N-representability conditions along a potential curve: starting from 6 electrons in 5 orbitals of methylglyoxal

We compare three geometries.
A. Methylglyoxal (C₃H₄O₂, SMILES CC(=O)C=O, with its heavy atoms numbered from the left). Bond lengths in Å: C1–C2 1.49; C2–O3 1.20.
B. Methylglyoxal, with its C1–C2 bond stretched from 1.49 to 2.50 Å. Bond lengths in Å: C2–O3 1.20.
C. Methylglyoxal, with its C1–C2 bond stretched from 1.49 to 3.00 Å. Bond lengths in Å: C2–O3 1.20.

We keep 6 electrons in 5 localized RHF/6-31G* orbitals, and freeze the other 32. Filled in the mean field: 1 = π(C2–O3), 2 = p(O3), 3 = σ(C1–C2). Empty: 4 = σ*(C1–C2), 5 = π*(C2–O3).

H = Σ h_pq E_pq + ½ Σ (pq|rs)(E_pq E_rs − δ_qr E_ps), where E_pq = a_p†a_q + b_p†b_q, and a and b annihilate up and down electrons. Our bounds are for this finite model, defined by these rounded integrals, with h_pq = h_qp, (pq|rs) = (qp|rs) = (rs|pq) and all others zero. Repulsion integrals under 8 were replaced by their mean field. All energies are in millihartree. H leaves out the nuclear repulsion and the frozen electrons' energy, which change with the geometry, so only the gaps can be compared between geometries. Each integral is given at A/B/C.
h11 = −2968/−2887/−2884, h22 = −3033/−2917/−2876, h33 = −2845/−2120/−2091, h44 = −1834/−1800/−1714, h55 = −2514/−2385/−2373, h12 = −1/−1/−1, h13 = 1/2/2, h15 = 211/242/232, h23 = −114/−200/−226, h24 = −76/−215/−278, h34 = 267/383/402, h45 = 0/−1/0
(11|11) = 582/594/599, (11|22) = 583/578/573, (11|33) = 355/307/307, (11|44) = 360/308/290, (11|55) = 526/526/523, (22|22) = 753/711/688, (22|33) = 306/276/274, (22|44) = 321/302/293, (22|55) = 492/481/472, (33|33) = 727/492/466, (33|44) = 644/447/396, (33|55) = 451/386/395, (44|44) = 626/465/420, (44|55) = 449/359/331, (55|55) = 565/564/564
(12|12) = 27/27/26, (13|13) = 10/11/12, (14|14) = 8/0/0, (15|15) = 153/152/150, (23|23) = 0/11/13, (24|24) = 18/47/57, (25|25) = 14/13/12, (34|34) = 150/145/134, (35|35) = 29/34/42, (45|45) = 26/18/17
(11|15) = −91/−97/−100, (11|23) = 16/37/43, (11|24) = 33/74/90, (11|34) = −73/−90/−88, (22|15) = −156/−146/−141, (22|23) = 19/36/42, (22|24) = 68/117/130, (22|34) = −53/−65/−60, (33|15) = 95/75/78, (33|23) = −14/0/13, (33|24) = −37/−42/−34, (33|34) = −23/−64/−92, (44|15) = 84/43/31, (44|23) = −10/0/0, (44|24) = −34/−39/−35, (44|34) = −12/0/0, (55|15) = 8/11/14, (55|23) = 11/37/43, (55|24) = 12/35/46, (55|34) = −104/−130/−130
(12|25) = −17/−15/−15, (12|45) = 0/−8/−8, (13|14) = −8/0/0, (13|35) = 17/18/22, (13|45) = −15/−12/−12, (14|35) = −13/−11/−11, (14|45) = 13/0/0, (15|24) = −38/−58/−61, (15|34) = −33/−37/−37, (23|24) = 0/9/14, (23|34) = −16/−34/−35, (24|34) = 0/−16/−20, (35|45) = −25/−23/−23

We want one set of conditions that bounds the energy E of the lowest singlet well at all three geometries. Which are needed where? The variational 2-RDM (two-electron reduced density matrix) lower bound, or bootstrap, is a semidefinite program. Its unknowns are the one- and two-body moments (expectation values), and it minimizes ⟨H⟩ under conditions that the true state meets. The moments that it finds, the minimizer, need not be those of any state. They can be taken real, and averaged over spin rotations. We start with the sum rules ⟨N⟩ = 6, ⟨E_pq N⟩ = 6⟨E_pq⟩ and ⟨S²⟩ = 0, and with ⟨O†O⟩ ≥ 0 for every O that removes two electrons (the P condition), adds two (Q) or moves one (G). At each step we try further conditions, going on to larger ones, up to a limit, if none gains much. We shortlist them by their results, and from that list keep the cheapest that lowers the largest gap at least two thirds as much as the best.

For orbital 1, say, α1 = a1†a1, β1 = b1†b1, α1′ = 1 − α1, n1 = E11, m1 = 2 − n1, S1 is its spin, and z1, s1 and d1 project on zero, single and double occupation. Numbers are computed in floating point unless they are called proved. Proved bounds are rounded outwards. Unproved energies and gains can be off by 1 in their last digit, as we round them so that they add up. Working uses the printed numbers, an expectation value given without working uses the unrounded moments, and a 0 may be a small number rounded.

The upper bounds come from trial states. Their main configurations are given as the number of electrons in each orbital, with their weights rounded down.
At A, the lowest singlet eigenvector is at −10771.010, with 22200 96.1%, 02202 2.7%, 22020 0.54%, 12201 0.20%, 11211 0.17%, 12111 0.12%.
At B, the lowest singlet eigenvector is at −9582.590, with 22200 90.0%, 22020 4.1%, 02202 2.3%, 11211 1.0%, 21120 0.61%, 12111 0.55%.
At C, the lowest singlet eigenvector is at −9514.947, with 22200 88.8%, 22020 4.1%, 02202 2.1%, 11211 1.2%, 21120 0.94%, 12111 0.71%.

Step 1. P, Q and G leave gaps of 1.676, 4.533 and 5.637.

We look at A. We show a few of the moments, rounded, in units of 10⁻⁴. We mostly pick ones that differ a lot from the trial state's, or that a test below depends on.
moment | meaning | trial state | minimizer
z3 | σ(C1–C2) empty | 59 | 69
m1m3 | holes in π(C2–O3) times holes in σ(C1–C2) | 20 | 76
m3n5 | holes in σ(C1–C2) times electrons in π*(C2–O3) | 29 | 90
n4n5 | electrons in σ*(C1–C2) times electrons in π*(C2–O3) | 41 | 103
S1·S3 | spin correlation of π(C2–O3) and σ(C1–C2) | −9 | −10
E43² | a pair from σ(C1–C2) to σ*(C1–C2) | −1501 | −1584
E41E53 | electrons from π(C2–O3) to σ*(C1–C2) and from σ(C1–C2) to π*(C2–O3) | 215 | 468
Against the trial state, the minimizer changes the terms of H that move no electrons by +2.09. Among the others, it saves most on moving a pair from σ(C1–C2) to σ*(C1–C2) (−1.24), then two electrons from π(C2–O3) and σ(C1–C2) to σ*(C1–C2) and π*(C2–O3) (−0.94), then a pair from π(C2–O3) to π*(C2–O3) (−0.88).
With K = n4 + n5 electrons excited, ⟨K(K − 1)⟩/⟨K⟩ would be 1 for double excitations alone. It is 1.00 in the trial state and 1.17 in the minimizer, whose excitations come in larger bunches.

To find the numbered tests, we scan thousands of simple inequalities at the minimizer, and pick a few that it breaks, favouring short ones with a large estimated gain.

(1) An odd number of electrons in π(C2–O3) leaves a net spin. With Y = m1 − 1 and T = S1 + 2 S3, Y + 2Tz is odd, so its square is at least 1, and averaging over rotations gives 3Y² + 4T² ≥ 3.
⟨Y²⟩ = ⟨1 − m1 + 2 z1⟩ = 10000 − 616 + 2(284) = 9952
⟨T²⟩ = ⟨¾ s1 + 3 s3 + 4 S1·S3⟩ = ¾(47) + 3(7) + 4(−10) = 16.25
⟨3Y² + 4T² − 3⟩ = 3(9952) + 4(16.25) − 30000 = −79, which is impossible. The trial state gives 20.6.

We look at B.
moment | meaning | trial state | minimizer
z3 | σ(C1–C2) empty | 447 | 501
m3n5 | holes in σ(C1–C2) times electrons in π*(C2–O3) | 175 | 519
n4n5 | electrons in σ*(C1–C2) times electrons in π*(C2–O3) | 271 | 606
S3·S5 | spin correlation of σ(C1–C2) and π*(C2–O3) | 5 | 56
E51² | a pair from π(C2–O3) to π*(C2–O3) | −3094 | −3284
Against the trial state, the minimizer changes the terms of H that move no electrons by +5.79. Among the others, it saves most on moving a pair from π(C2–O3) to π*(C2–O3) (−2.88), then a pair from σ(C1–C2) to π*(C2–O3) (−1.88), then a pair from σ(C1–C2) to σ*(C1–C2) (−1.84).
⟨K(K − 1)⟩/⟨K⟩ is 1.40, against 1.07 in the trial state.

(2) The spin of π*(C2–O3) can couple to σ(C1–C2) only while that holds one electron, and S3·S5 is −¾ in a singlet and ¼ in a triplet. So S3·S5 ≤ ¼ s3.
⟨¼ s3 − S3·S5⟩ = ¼(106) − 56 = −29.5, which is impossible. The trial state gives 31.

We look at C.
moment | meaning | trial state | minimizer
m1n5 | holes in π(C2–O3) times electrons in π*(C2–O3) | 1240 | 1515
m3n5 | holes in σ(C1–C2) times electrons in π*(C2–O3) | 234 | 665
n4n5 | electrons in σ*(C1–C2) times electrons in π*(C2–O3) | 335 | 773
E51² | a pair from π(C2–O3) to π*(C2–O3) | −2975 | −3194
E53² | a pair from σ(C1–C2) to π*(C2–O3) | −678 | −1289
Against the trial state, the minimizer changes the terms of H that move no electrons by +7.01. Among the others, it saves most on moving a pair from π(C2–O3) to π*(C2–O3) (−3.29), then a pair from σ(C1–C2) to π*(C2–O3) (−2.56), then a pair from σ(C1–C2) to σ*(C1–C2) (−2.07).
⟨K(K − 1)⟩/⟨K⟩ is 1.44, against 1.07 in the trial state.

(3) An odd number of electrons in π(C2–O3), σ*(C1–C2) and π*(C2–O3) leaves a net spin. With Y = m1 + n4 − n5 − 1 and T = S1 + S4 + S5, Y + 2Tz is odd, so 3Y² + 4T² ≥ 3.
⟨Y²⟩ = ⟨1 − m1 − n4 + 3 n5 + 2 z1 + 2 d4 + 2 d5 + 2 m1n4 − 2 m1n5 − 2 n4n5⟩ = 10000 − 836 − 1542 + 3(930) + 2(288) + 2(634) + 2(378) + 2(545) − 2(1515) − 2(773) = 9526
⟨T²⟩ = ⟨¾ s1 + ¾ s4 + ¾ s5 + 2 S1·S4 + 2 S1·S5 + 2 S4·S5⟩ = ¾(260) + ¾(274) + ¾(174) + 2(−1) + 2(−117) + 2(−48) = 199
⟨3Y² + 4T² − 3⟩ = 3(9526) + 4(199) − 30000 = −626, which is impossible. The trial state gives 364. Mixing in 626/990 ≈ 63% of the trial state would repair it, so alone it can close at most that much of the gap.

Erdahl's T2 condition is ⟨O†O + OO†⟩ ≥ 0 for any sum O of products of a creator followed by two annihilators. The three-body terms cancel.
(4) This tests the amplitude for moving a pair from π(C2–O3) to σ*(C1–C2) with the T2 operators u = b4†a1a5, v = b5†a1a4 and w = b1†a4a5, writing (u,v) for ⟨u†v + vu†⟩.
(u,u) = ⟨α1β4′α5 + α1′β4α5′⟩ = ⟨½ n5 + ¼ m1n4 − ¼ m1n5 − ¼ n4n5 + ⅓ S1·S4 + ⅓ S1·S5 + ⅓ S4·S5⟩ = ½(930) + ¼(545) − ¼(1515) − ¼(773) + ⅓(−1) + ⅓(−117) + ⅓(−48) ≈ −26.1, which is already impossible
(v,v) = ⟨α1α4β5′ + α1′α4′β5⟩ = ⟨½ n4 − ¼ m1n4 + ¼ m1n5 − ¼ n4n5 + ⅓ S1·S4 + ⅓ S1·S5 + ⅓ S4·S5⟩ = ½(1542) − ¼(545) + ¼(1515) − ¼(773) + ⅓(−1) + ⅓(−117) + ⅓(−48) ≈ 765
(w,w) = ⟨β1′α4α5 + β1α4′α5′⟩ = ⟨1 − ½ m1 − ½ n4 − ½ n5 + ¼ m1n4 + ¼ m1n5 + ¼ n4n5 + ⅓ S1·S4 + ⅓ S1·S5 + ⅓ S4·S5⟩ = 10000 − ½(836) − ½(1542) − ½(930) + ¼(545) + ¼(1515) + ¼(773) + ⅓(−1) + ⅓(−117) + ⅓(−48) ≈ 8999
(u,v) = ⟨−a5†b5†b4a4⟩ = ⟨−½ E54²⟩ = −½(87) = −43.5
(u,w) = ⟨−a4†b4†b1a1⟩ = ⟨−½ E41²⟩ = −½(637) = −318.5
(v,w) = ⟨a5†b5†b1a1⟩ = ⟨½ E51²⟩ = ½(−3194) = −1597
For O = 18u + 3v + w, (O,O) = 324(−26.1) + 9(765) + 8999 + 108(−43.5) + 36(−318.5) + 6(−1597) ≈ −18318, which is impossible. The trial state gives 4573.

T1 is like T2, but for products of three annihilators. T2′ extends T2 by letting each of its two squares add its own single annihilators, on any of the same orbitals, to O. Braces limit O to some orbitals. Three sets in braces give the orbitals for each of O's three factors. Doublet or quartet limits O to that spin. We can ask that a few orbitals have a positive reduced density matrix, with only the electron numbers and spins that the other orbitals can complete. Its higher moments are new unknowns, shared with any other condition on those orbitals.
A condition's cost is its number of Lagrange multipliers: one for an equation or inequality, and r(r + 1)/2 for each spin block with r rows, which makes 1000 for P, Q and G. Its gain is the rise in the bound when we add it and solve again.
To search for good orbitals for a type of condition, we estimate the gains of many choices at one geometry, solve with up to three of the most promising, and list the best at that geometry. Other candidates may just take the orbitals of a numbered test. In all we solve with 19 conditions, and list 12.
condition | cost | gain at A | gain at B | gain at C | largest gap
(3) alone | 1 | 0.000 | 0.125 | 0.220 | 5.417
(4) with any coefficients | 6 | 0.077 | 0.438 | 0.695 | 4.942
T1 on {3}{4}{1,5} | 13 | 0.018 | 0.360 | 0.534 | 5.103
T2 on {2,4}†{1}{5} | 13 | 0.000 | 0.155 | 0.274 | 5.363
density matrix of {1,3} | 15 | 0.082 | 0.000 | 0.000 | 5.637
density matrix of {3,5} | 15 | 0.037 | 0.117 | 0.169 | 5.468
(1) for every choice of orbitals | 20 | 0.082 | 0.000 | 0.000 | 5.637
(2) for every choice of orbitals | 20 | 0.037 | 0.117 | 0.169 | 5.468
(3) for every choice of orbitals | 30 | 0.000 | 0.125 | 0.220 | 5.417
T1 on {2,3,4} | 37 | 0.129 | 0.538 | 0.694 | 4.943
T2′ on {5}†{5}{3,4} | 58 | 0.001 | 0.138 | 0.218 | 5.419
quartet T2 on {1,3,4,5}†{1,5}{4,5} | 78 | 0.282 | 0.910 | 1.178 | 4.459
We keep quartet T2 on {1,3,4,5}†{1,5}{4,5}, and the gaps become 1.394, 3.623 and 4.459.

Step 2. The largest gap is at C.
moment | meaning | trial state | minimizer
d5 | π*(C2–O3) doubly occupied | 266 | 356
m1n5 | holes in π(C2–O3) times electrons in π*(C2–O3) | 1240 | 1452
m3n5 | holes in σ(C1–C2) times electrons in π*(C2–O3) | 234 | 604
S2·S5 | spin correlation of p(O3) and π*(C2–O3) | −7 | −71
E51E42 | electrons from π(C2–O3) to π*(C2–O3) and from p(O3) to σ*(C1–C2) | 2036 | 2230
⟨K(K − 1)⟩/⟨K⟩ is 1.36, against 1.07 in the trial state.

(5) X = n5 − m1, the electrons in π(C2–O3) and π*(C2–O3) less 2, takes integer values, so X² ≥ X.
⟨X⟩ = ⟨n5 − m1⟩ = 958 − 806 = 152
⟨X²⟩ = ⟨m1 + n5 + 2 z1 + 2 d5 − 2 m1n5⟩ = 806 + 958 + 2(260) + 2(356) − 2(1452) = 92
⟨½X(X − 1)⟩ = ½(92) − ½(152) = −30, which is impossible. The trial state gives 16.8.

(6) This tests the amplitude for moving two electrons from π(C2–O3) and σ*(C1–C2) to σ(C1–C2) and π*(C2–O3) with the T2 operators u = b5†a1a5, v = b2†a1a2 and w = b4†a3a5.
(u,u) = ⟨α1α5β5′ + α1′α5′β5⟩ = ⟨½ n5 − d5 + ⅔ S1·S5⟩ = ½(958) − 356 + ⅔(−120) = 43
(v,v) = ⟨α1α2β2′ + α1′α2′β2⟩ = ⟨½ m2 − z2 + ⅔ S1·S2⟩ = ½(437) − 55 + ⅔(−4) ≈ 161
(w,w) = ⟨α3β4′α5 + α3′β4α5′⟩ = ⟨½ n5 + ¼ m3n4 − ¼ m3n5 − ¼ n4n5 + ⅓ S3·S4 + ⅓ S3·S5 + ⅓ S4·S5⟩ = ½(958) + ¼(2252) − ¼(604) − ¼(684) + ⅓(−40) + ⅓(50) + ⅓(−43) = 709
(u,v) = ⟨−a2†b5†b2a5⟩ = ⟨⅔ S2·S5⟩ = ⅔(−71) ≈ −47
(u,w) = ⟨−a3†b5†b4a1⟩ = ⟨−⅓ E31E54 − ⅙ E51E34⟩ = −⅓(686) − ⅙(−211) = −193.5
(v,w) = 0
For O = 4u + v + w, (O,O) = 16(43) + 161 + 709 + 8(−47) + 8(−193.5) + 2(0) = −366, which is impossible. The trial state gives 212. So alone it can close at most 366/578 ≈ 63% of the gap.

We solve with 15 conditions, and list 8.
condition | cost | gain at A | gain at B | gain at C | largest gap
(6) alone | 1 | 0.038 | 0.246 | 0.305 | 4.154
density matrix of {1,5} | 15 | 0.031 | 0.269 | 0.134 | 4.325
T2 on {1,5}†{3}{3,4} | 24 | 0.208 | 0.194 | 0.169 | 4.290
T2′ on {3,5} | 81 | 0.025 | 0.000 | 0.000 | 4.459
density matrix of {1,3,5} | 91 | 0.350 | 0.963 | 1.201 | 3.258
T2 on {1,5}†{2,4}{3,4} | 126 | 0.390 | 1.032 | 1.072 | 3.387
T2′ on {3,4}†{3}{1,5} | 146 | 0.268 | 0.090 | 0.155 | 4.304
T1 on {1,3}{1,3,5}{3,4,5} | 146 | 0.458 | 1.159 | 1.480 | 2.979
We keep the density matrix of {1,3,5}, and the gaps become 1.044, 2.660 and 3.258.

Step 3. The largest gap is at C.
moment | meaning | trial state | minimizer
d5 | π*(C2–O3) doubly occupied | 266 | 326
m2m3 | holes in p(O3) times holes in σ(C1–C2) | 104 | 266
m3n5 | holes in σ(C1–C2) times electrons in π*(C2–O3) | 234 | 446
E31E54 | electrons from π(C2–O3) to σ(C1–C2) and from σ*(C1–C2) to π*(C2–O3) | 479 | 624
E51E42 | electrons from π(C2–O3) to π*(C2–O3) and from p(O3) to σ*(C1–C2) | 2036 | 2194
⟨K(K − 1)⟩/⟨K⟩ is 1.24, against 1.07 in the trial state.

(7) This tests the amplitude for moving two electrons from π(C2–O3) and σ*(C1–C2) to σ(C1–C2) and π*(C2–O3) with the T2 operators u = b5†a1a5, v = b3†a1a3 and w = b4†a3a5.
(u,u) = ⟨α1α5β5′ + α1′α5′β5⟩ = ⟨½ n5 − d5 + ⅔ S1·S5⟩ = 30
(v,v) = ⟨α1α3β3′ + α1′α3′β3⟩ = ⟨½ m3 − z3 + ⅔ S1·S3⟩ = 60
(w,w) = ⟨α3β4′α5 + α3′β4α5′⟩ = ⟨½ n5 + ¼ m3n4 − ¼ m3n5 − ¼ n4n5 + ⅓ S3·S4 + ⅓ S3·S5 + ⅓ S4·S5⟩ = 735
(u,v) = ⟨−a3†b5†b3a5⟩ = ⟨⅔ S3·S5⟩ = 19
(u,w) = ⟨−a3†b5†b4a1⟩ = ⟨−⅓ E31E54 − ⅙ E51E34⟩ = −177
(v,w) = ⟨a5†b3†b4a1⟩ = ⟨⅙ E31E54 + ⅓ E51E34⟩ = 41
For O = 4u − v + w, (O,O) = 16(30) + 60 + 735 − 8(19) + 8(−177) − 2(41) = −375, which is impossible. The trial state gives 87.

We solve with 22 conditions, and list 10.
condition | cost | gain at A | gain at B | gain at C | largest gap
(7) with any coefficients | 6 | 0.039 | 0.326 | 0.346 | 2.912
density matrix of {1,2} | 15 | 0.000 | 0.000 | 0.000 | 3.258
T1 on {2,3,4} | 37 | 0.160 | 0.341 | 0.414 | 2.844
T2′ on {1,2} | 81 | 0.000 | 0.000 | 0.000 | 3.258
T1 on {1,5}{3,4,5}{3,4,5} | 130 | 0.263 | 0.325 | 0.329 | 2.929
T1 on {1,3,4,5} | 220 | 0.357 | 0.591 | 0.703 | 2.555
T2′ on {1,3,4,5}†{5}{1,3} | 336 | 0.038 | 0.313 | 0.279 | 2.979
density matrix of {1,3,4,5} | 475 | 0.887 | 1.840 | 2.201 | 1.057
quartet T2 on {1,3,4,5}†{1,3,4,5}{2,3,4,5} | 820 | 0.813 | 1.726 | 2.141 | 1.117
all of T1 | 875 | 0.866 | 1.869 | 2.289 | 0.969
We keep the density matrix of {1,3,4,5}, and the gaps become 0.157, 0.820 and 1.057.

Step 4. The largest gap is at C.
moment | meaning | trial state | minimizer
n5 | electrons in π*(C2–O3) | 773 | 813
m3n5 | holes in σ(C1–C2) times electrons in π*(C2–O3) | 234 | 275
S4·S5 | spin correlation of σ*(C1–C2) and π*(C2–O3) | −44 | −53
E51² | a pair from π(C2–O3) to π*(C2–O3) | −2975 | −3037
E51E42 | electrons from π(C2–O3) to π*(C2–O3) and from p(O3) to σ*(C1–C2) | 2036 | 2114

We solve with 7 conditions, and list 3.
condition | cost | gain at A | gain at B | gain at C | largest gap
density matrix of {2,3,4} | 91 | 0.015 | 0.108 | 0.146 | 0.911
T2′ on {2,3,4} | 606 | 0.003 | 0.000 | 0.011 | 1.046
all of T1 | 875 | 0.052 | 0.333 | 0.465 | 0.592
We keep all of T1, and the gaps become 0.105, 0.487 and 0.592.

The non-parallelity error, the largest gap less the smallest, has gone from 3.961 to 0.487. For comparison, P, Q and G would leave 0.180, 0.848 and 1.017 with all of T1 at a cost of 875, or 0.005, 0.061 and 0.093 with all of T2′ at a cost of 10455.

For the conditions that we kept, the Lagrange multipliers write H as a constant plus terms with nonnegative expectation values (a sum-of-squares certificate, too long to print). Rounding them and the trial states, checking in exact arithmetic and rounding the result outwards proves −10771.115 ≤ E(A) ≤ −10771.010, −9583.077 ≤ E(B) ≤ −9582.589 and −9515.539 ≤ E(C) ≤ −9514.946.
Evaluating the certificate in the trial state shows where the remaining gap at C is, rounded so as to add up: 0.046 in Q, 0.379 in G, 0.001 in the density matrix of {1,3,5}, 0.024 in the density matrix of {1,3,4,5} and 0.142 in all of T1. The other conditions have under 0.001 each.